Anticommutation bounds for the XY model in a field on a pair of 4-rings joined through a linking site

With Pauli matrices X, Y, Z on 9 sites, H is the sum of
4XᵢXⱼ + 2YᵢYⱼ on i–j = 1–2, 1–4, 1–9, 2–3, 3–4, 5–6, 5–8, 5–9, 6–7, 7–8
−Zᵢ on every site
Bound its lowest eigenvalue E₀.

Bounds, including those on the stars' eigenvalues, are rounded outwards (lower ones down, upper ones up). Percentages come from the printed bounds.

The 29 terms alone give E₀ ≥ −10×4 − 10×2 − 9×1 = −69. If strings P anticommute in pairs, (Σ cP)² = Σ c². Split H into such groups, and add up their minima:
  4X₁X₂ + 2Y₂Y₃ − Z₂ ≥ −√21
  2Y₁Y₂ + 4X₁X₄ − Z₁ ≥ −√21
  2Y₁Y₄ + 4X₃X₄ − Z₄ ≥ −√21
  4X₁X₉ + 2Y₅Y₉ ≥ −√20
  2Y₁Y₉ + 4X₅X₉ − Z₉ ≥ −√21
  4X₂X₃ + 2Y₃Y₄ − Z₃ ≥ −√21
  4X₅X₆ + 2Y₅Y₈ − Z₅ ≥ −√21
  2Y₅Y₆ + 4X₆X₇ − Z₆ ≥ −√21
  4X₅X₈ + 2Y₇Y₈ − Z₈ ≥ −√21
  2Y₆Y₇ + 4X₇X₈ − Z₇ ≥ −√21
So E₀ ≥ −9×√21 − √20 ≥ −45.716.

Or split H into stars, each with the field on a site and half of each of its bonds. Their lowest eigenvalues are at least −6.541 for {1,5} and −4.583 for {2,3,4,6,7,8,9}, so E₀ ≥ −45.163.

From above, take a stabilizer state with X₁X₂ = X₁X₄ = X₁X₉ = X₂X₃ = X₅X₆ = X₅X₈ = X₅X₉ = X₆X₇ = −1. Then X₃X₄ = X₁X₂·X₁X₄·X₂X₃ = −1 and X₇X₈ = X₅X₆·X₅X₈·X₆X₇ = −1. The other 19 terms average 0, as each anticommutes with one of these (Y₁Y₂ with X₁X₄, Y₁Y₄ with X₁X₂, Y₁Y₉ with X₁X₂, Y₂Y₃ with X₁X₂, Y₃Y₄ with X₁X₄, Y₅Y₆ with X₅X₈, Y₅Y₈ with X₅X₆, Y₅Y₉ with X₁X₉, …). So E₀ ≤ −10×4 = −40.

Diagonalization certifies −42.72115 ≤ E₀ ≤ −42.72114. Relative to that upper bound, the groups are 7.0% off, the stars 5.7% and the stabilizer state 6.4%. A moment bound minimizes ⟨H⟩ requiring only ⟨O†O⟩ ≥ 0, for O in the span of 1 and:
  the 27 single Paulis (43 moments after symmetry): E₀ ≥ −60.001, 40% off
  the 29 terms, knowing only which anticommute (Lovász): E₀ ≥ −45.618, 6.8% off
  the terms, with their true products (91 moments): E₀ ≥ −45.519, 6.5% off
  + all strings on a site or bond (271 moments, 0.1 s): E₀ ≥ −43.204, 1.1% off
  + products of touching terms (455 moments, 0.4 s): E₀ ≥ −42.805, 0.20% off
  + products of any two terms (1565 moments, 28 s): E₀ ≥ −42.7212, <0.001% off

Uncertified means of each type of term:
term | Lovász | last relaxation | a ground state
XX | −0.877 | −0.919 | −0.919
YY | −0.438 | −0.255 | −0.255
Z | 0.197 | 0.096 | 0.096